A moment hierarchy for spins 1/2 on a 21-site fragment of the simple cubic lattice

All 21 sites have spin s = 1/2. H = Σ J Sᵢ·Sⱼ over 36 bonds:
J = 1 on 1–2, 1–3, 1–7, 2–4, 2–8, 3–4, 3–10, 4–5, 4–6, 4–11, 5–12, 6–14, 7–8, 7–10, 8–9, 8–11, 8–16, 9–12, 10–11, 10–13, 10–17, 11–12, 11–14, 11–18, 12–15, 12–19, 13–14, 14–15, 14–20, 15–21, 16–18, 17–18, 18–19, 18–20, 19–21, 20–21
It has 2,097,152 states and 12 site symmetries. Enclose its ground-state energy E₀.

Bounds are rounded outwards (lower ones down, upper ones up). Gaps and percentages come from the printed bounds.

Luttinger–Tisza. As a matrix, J + diag(μ) ⪰ 0 for μ = 3 on {1,2,3,7,15,19,20,21}, 5 on {4,8,10,12,14,18}, 2 on {5,6,9,13,16,17} and 6 on {11}. Then H + ½Σ μSᵢ² is a sum of squares, and E₀ ≥ −½Σ μ s(s+1) = −½(8×3×0.75 + 6×5×0.75 + 6×2×0.75 + 6×0.75) ≥ −27.000. With s² instead, unentangled states have ⟨H⟩ ≥ −9.000.

Or split H into solvable pieces and their symmetry images, and add up the minima. S(A) sums the spins on the sites A:
  S₄·S(2,3,5,6,11) ≥ −(1/2)×(5/2 + 1) = −1.75 [6 images]
  S₁·S(2,3,7) ≥ −(1/2)×(3/2 + 1) = −1.25; likewise S₂₁·S(15,19,20)
So E₀ ≥ −6×1.75 − 2×1.25 = −13. Luttinger–Tisza's optimum would make S₄·S(2,3,5,6,11) ≈ −3.8, below its minimum.

Matrix-product states of spin 5/2 keeping 10, 30, 100 and 300 multiplets (6 s) certify E₀ ≤ −12.120, −12.270, −12.278 and −12.278. From below, minimize ⟨H⟩ over moments that obey ⟨O†O⟩ ≥ 0 for O in a growing span of operators, and two commutator conditions that any ground state meets. Quadratics are Sᵢ·Sⱼ, Sᵢ×Sⱼ and the symmetric traceless tensors SᵢᵃSⱼᵇ. Gaps are relative to the best trial energy, −12.278:
  the identity and the 21 spins, which is Luttinger–Tisza with the best μ (29 moments, <0.1 s): E₀ ≥ −27.000, gap 120%
  + quadratics on the 36 bonds (179 moments, 0.2 s): E₀ ≥ −13.055, gap 6.3%
  + quadratics on 105 pairs within distance 2 (994 moments, 2 s): E₀ ≥ −12.544, gap 2.2%
  + quadratics on all 210 pairs (1649 moments, 9 s): E₀ ≥ −12.422, gap 1.2%
  + ⟨[H, Sᵢ·Sⱼ×Sₖ]⟩ = 0 (1649 moments, 5 s): E₀ ≥ −12.407, gap 1.1%
  + ⟨[O†, [H, O]]⟩ ≥ 0 (1649 moments, 24 s): E₀ ≥ −12.361, gap 0.68%
So −0.5887 ≤ E₀/21 ≤ −0.5846. Entanglement gains at least −9 + 12.278 = 3.278, and the enclosure's width, 0.083, is 2.5% of that.

The quadratics gain 14.578 in reaching −12.422. That bound falls to −12.447 (under 1% of the gain lost) without Sᵢ·Sⱼ, falls to −12.447 (under 1% of the gain lost) without Sᵢ×Sⱼ and falls to −12.425 (under 1% of the gain lost) without the tensors.

Uncertified mean ⟨Sᵢ·Sⱼ⟩ in the last relaxation (trial state in brackets), for 84 of the 210 pairs:
  distance 1: −0.401 (−0.398) on 6 pairs like 1–2, −0.328 (−0.325) on 12 pairs like 2–4, −0.355 (−0.355) on 12 pairs like 4–5, −0.293 (−0.289) on 6 pairs like 4–11
  distance 2: 0.200 (0.201) on 6 pairs like 1–4, 0.233 (0.234) on 6 pairs like 2–3, 0.207 (0.207) on 12 pairs like 2–5
  distance 3: −0.171 (−0.177) on 12 pairs like 1–5
  distance 4: 0.139 (0.142) on 6 pairs like 1–12
  distance 5: −0.132 (−0.140) on 6 pairs like 1–15
The pieces' gap of 5.9% arises as the trial state's unrounded correlations give S₄·S(2,3,5,6,11) ≈ −1.65 against −1.75 and S₁·S(2,3,7) ≈ −1.19 against −1.25.

With ⟨H⟩ at most the trial energy, quadratics and commutators certify that in any ground state ⟨Sᵢ·Sⱼ⟩, averaged over the 6 pairs like 4–11, is in [−0.305, −0.267], below the unentangled limit −0.25. Likewise 7.7 ≤ S(S+1) ≤ 9.6, so the total spin is 5/2. As no loop is frustrated, Lieb–Mattis agrees.